A donor at the edge of a square quantum well in a magnetic field

An electron between hard walls at z = 0 and 1.5 has H = ½(p + A)² − 1/r, with r measured from z = 0 on the axis, and A = 2.5(−y, x), in effective atomic units. In the continuum, enclose E, the lowest level with L_z = 0, measured from (2/9)π² + 2.5.

Bounds are rounded outwards (lower ones down, upper ones up), with the costs Δ rounded down, and θ and the lowest K up. Percentages come from the printed bounds, and the one after “at most” is rounded up.

With ρ the distance in the plane, 1/r ≤ 1/ρ, and dropping the diamagnetic term gives the two-dimensional level n = 1/2, E ≥ −2 − 2.5, the last term being B(L_z − 1)/2.

Subband n is sin(nπz/1.5). The next six subbands, 2, 3, 4, 5, 6 and 7, cost 3, 8, 15, 24, 35 and 48 times (2/9)π² more than the lowest, or at least Δ = 6.57, 17.5, 32.8, 52.6, 76.7 and 105. Hydrogen's ground state and the diamagnetic inequality give ⟨1/r⟩ ≤ √(2⟨K⟩) for the whole kinetic energy K. The ratio of that bound to K's excess over the threshold falls as K grows. So in the higher subbands it is greatest at their lowest K, about 11.3, where it's √22.6/6.57 ≤ θ = 0.73. So 0.27Δ is left after the attraction. Let V(ρ) be the elements of 1/r from the lowest subband, with V₁ the diagonal one. Keeping that subband alone, the planar well of depth V₁ bounds E from above. Completing a square with each higher subband's remaining cost gives the deeper well W = V₁ + ΣV²/(0.27Δ), which bounds it from below. The table shows three of the V. Its W sums five, unrounded, and charges the rest of the variance to the sixth Δ.
ρ | 1/ρ | V₁ | V to 2 | V to 3 | V to 4 | variance of 1/r | W | 0.62/ρ − 0.72 + 3.125ρ²
0.06 | 16.7 | 1.60 | 0.73 | 0.40 | 0.29 | 0.90 | 1.95 | 9.62
0.08 | 12.5 | 1.58 | 0.71 | 0.38 | 0.26 | 0.79 | 1.91 | 7.05
0.1 | 10.0 | 1.57 | 0.69 | 0.35 | 0.24 | 0.70 | 1.87 | 5.51
0.2 | 5.00 | 1.47 | 0.56 | 0.23 | 0.13 | 0.39 | 1.66 | 2.51
0.3 | 3.33 | 1.36 | 0.45 | 0.15 | 0.072 | 0.23 | 1.48 | 1.63
0.5 | 2.00 | 1.16 | 0.28 | 0.052 | 0.022 | 0.082 | 1.20 | 1.30
0.7 | 1.43 | 0.991 | 0.18 | 0.015 | 0.0080 | 0.032 | 1.01 | 1.70
0.9 | 1.11 | 0.856 | 0.12 | 0.0019 | 0.0041 | 0.014 | 0.864 | 2.50
1 | 1.00 | 0.800 | 0.097 | −0.0010 | 0.0033 | 0.0094 | 0.805 | 3.03
The last column is proved to exceed W, so E ≥ −2.5 + 0.72 − 0.62²/(2·0.5²) ≥ −2.55. The mean squared separation along z is 2.25·(1/3 − 0.5/π²) ≈ 0.636, so far out V₁ ≈ 1/ρ − 0.318/ρ³.

Fine staircases put V₁'s level between −1.1569 and −1.1457, so E ≤ −1.1457. All the V² add up to the variance of 1/r in the lowest subband, so W's sum can stop after a few terms, with the remainder charged to the next Δ:
terms | next Δ | lower | gap/binding | seconds
0 | 6.57 | −1.2462 | 8.8% | 0.4
1 | 17.5 | −1.2355 | 7.8% | 0.4
2 | 32.8 | −1.2343 | 7.7% | 0.4
3 | 52.6 | −1.2341 | 7.7% | 0.4
5 | 105 | −1.2340 | 7.7% | 0.4
So one subband misses at most 7.8% of the binding energy, which is taken at the upper bound. The staircases' own error is 13% of the last gap.

The one-subband state has ⟨ρ⟩ ≈ 0.537 and ⟨V₁⟩ ≈ 1.16, and ⟨V²⟩/Δ is 0.13/6.57 ≈ 0.020 for 2, 0.017/17.5 ≈ 9.7e-4 for 3, 0.0064/32.8 ≈ 2.0e-4 for 4, 0.0023/52.6 ≈ 4.4e-5 for 5 and 0.0012/76.7 ≈ 1.6e-5 for 6 (uncertified).

Scaling the whole geometry, with each E measured from its own subband:
width | θ | lower | upper | gap/binding
0.45 | 0.2 | −2.10836 | −2.09887 | 0.45%
0.9 | 0.41 | −1.5690 | −1.5437 | 1.6%
1.2 | 0.56 | −1.3603 | −1.3154 | 3.4%
1.5 | 0.73 | −1.2340 | −1.1457 | 7.7%
1.8 | over 0.75 | not tried | – | –